Casimir bounds for a Heisenberg magnet on the infinite square–octagon lattice

Site i has spin sᵢ and spin vector Sᵢ (ħ = 1), for which its name also stands. Letters name the sites of a cell, subscripts give the cell's coordinates, and H is the sum of h over all translations. Enclose the ground-state energy per cell, e₀, for
  (a) h = 4a₀₀·b₀₀ + 4b₀₀·c₀₀ + 4c₀₀·d₀₀ + 4a₀₀·d₀₀ + a₁₀·c₀₀ + b₀₁·d₀₀, with all spins 1
  (b) h = 5a₀₀·b₀₀ + 5b₀₀·c₀₀ + 5c₀₀·d₀₀ + 5a₀₀·d₀₀ + 3a₁₀·c₀₀ + 3b₀₁·d₀₀, with all spins 1/2

(a) Giving each term its own lowest eigenvalue, e₀ ≥ −36. Larger blocks can do better, and the addition of angular momenta solves some of them. Translates of a term count as the same term.

If the spins of two groups of sites add up to p ≥ q, the scalar product of their spin vectors is at least −q(p + 1). Allowing stars (a site with some of its neighbours), write h as the sum of the left sides in
  (1/2)a₁₀·(c₀₀ + b₁₀ + d₁₀) ≥ −(1/2)·1·4 = −2
  (5/2)b₀₀·(a₀₀ + c₀₀) ≥ −(5/2)·1·3 = −15/2
  b₀₁·(d₀₀ + a₀₁ + c₀₁) ≥ −1·4 = −4
  (1/2)c₀₀·(b₀₀ + d₀₀ + a₁₀) ≥ −2
  (7/2)d₀₀·(a₀₀ + c₀₀) ≥ −(7/2)·1·3 = −21/2
The shared terms add up: 1/2 + 1/2 = 1 for a₁₀·c₀₀; 1/2 + 5/2 + 1 = 4 for a₀₀·b₀₀; 1/2 + 7/2 = 4 for a₀₀·d₀₀, c₀₀·d₀₀; 5/2 + 1 + 1/2 = 4 for b₀₀·c₀₀. So e₀ ≥ −26. Allowing bipartite blocks (two groups with every bond between them) gains nothing.

For an upper bound, take the state, repeated in every cell, with
  a₀₀ + c₀₀ (spin 2) and b₀₀ + d₀₀ (spin 2) coupled to spin 0, with scalar product −6
In a group of sites at its largest spin p, Sᵢ acts as sᵢ/p times the group's spin, and an inner bond gives sᵢsⱼ. A bond between separate factors of the state gives ⟨Sᵢᶻ⟩⟨Sⱼᶻ⟩. This gives ⟨h⟩ = 4·(−3/2) + 4·(−3/2) + 4·(−3/2) + 4·(−3/2) = −24.

Hence −26 ≤ e₀ ≤ −24, a gap of 8.3% of the trial energy's depth below the spectrum's mean (at 0).

(b) Term by term, e₀ ≥ −39/2.

Allowing stars, write h as the sum of the left sides in
  (3/2)a₁₀·(c₀₀ + b₁₀ + d₁₀) ≥ −(3/2)·(1/2)·(5/2) = −15/8
  (1/2)b₀₀·(a₀₀ + c₀₀) ≥ −(1/2)·(1/2)·2 = −1/2
  3b₀₁·(d₀₀ + a₀₁ + c₀₁) ≥ −3·(1/2)·(5/2) = −15/4
  (3/2)c₀₀·(b₀₀ + d₀₀ + a₁₀) ≥ −15/8
  (7/2)d₀₀·(a₀₀ + c₀₀) ≥ −(7/2)·(1/2)·2 = −7/2
Here 3/2 + 3/2 = 3 for a₁₀·c₀₀; 3/2 + 1/2 + 3 = 5 for a₀₀·b₀₀; 3/2 + 7/2 = 5 for a₀₀·d₀₀, c₀₀·d₀₀; 1/2 + 3 + 3/2 = 5 for b₀₀·c₀₀. So e₀ ≥ −23/2 = −11.5. Allowing bipartite blocks gains nothing.

For an upper bound, take the state, repeated in every cell, with
  a₀₀ + c₀₀ (spin 1) and b₀₀ + d₀₀ (spin 1) coupled to spin 0, with scalar product −2
This gives ⟨h⟩ = 5·(−1/2) + 5·(−1/2) + 5·(−1/2) + 5·(−1/2) = −10.

Hence −11.5 ≤ e₀ ≤ −10, a gap of 15% of the trial energy's depth below the spectrum's mean (at 0).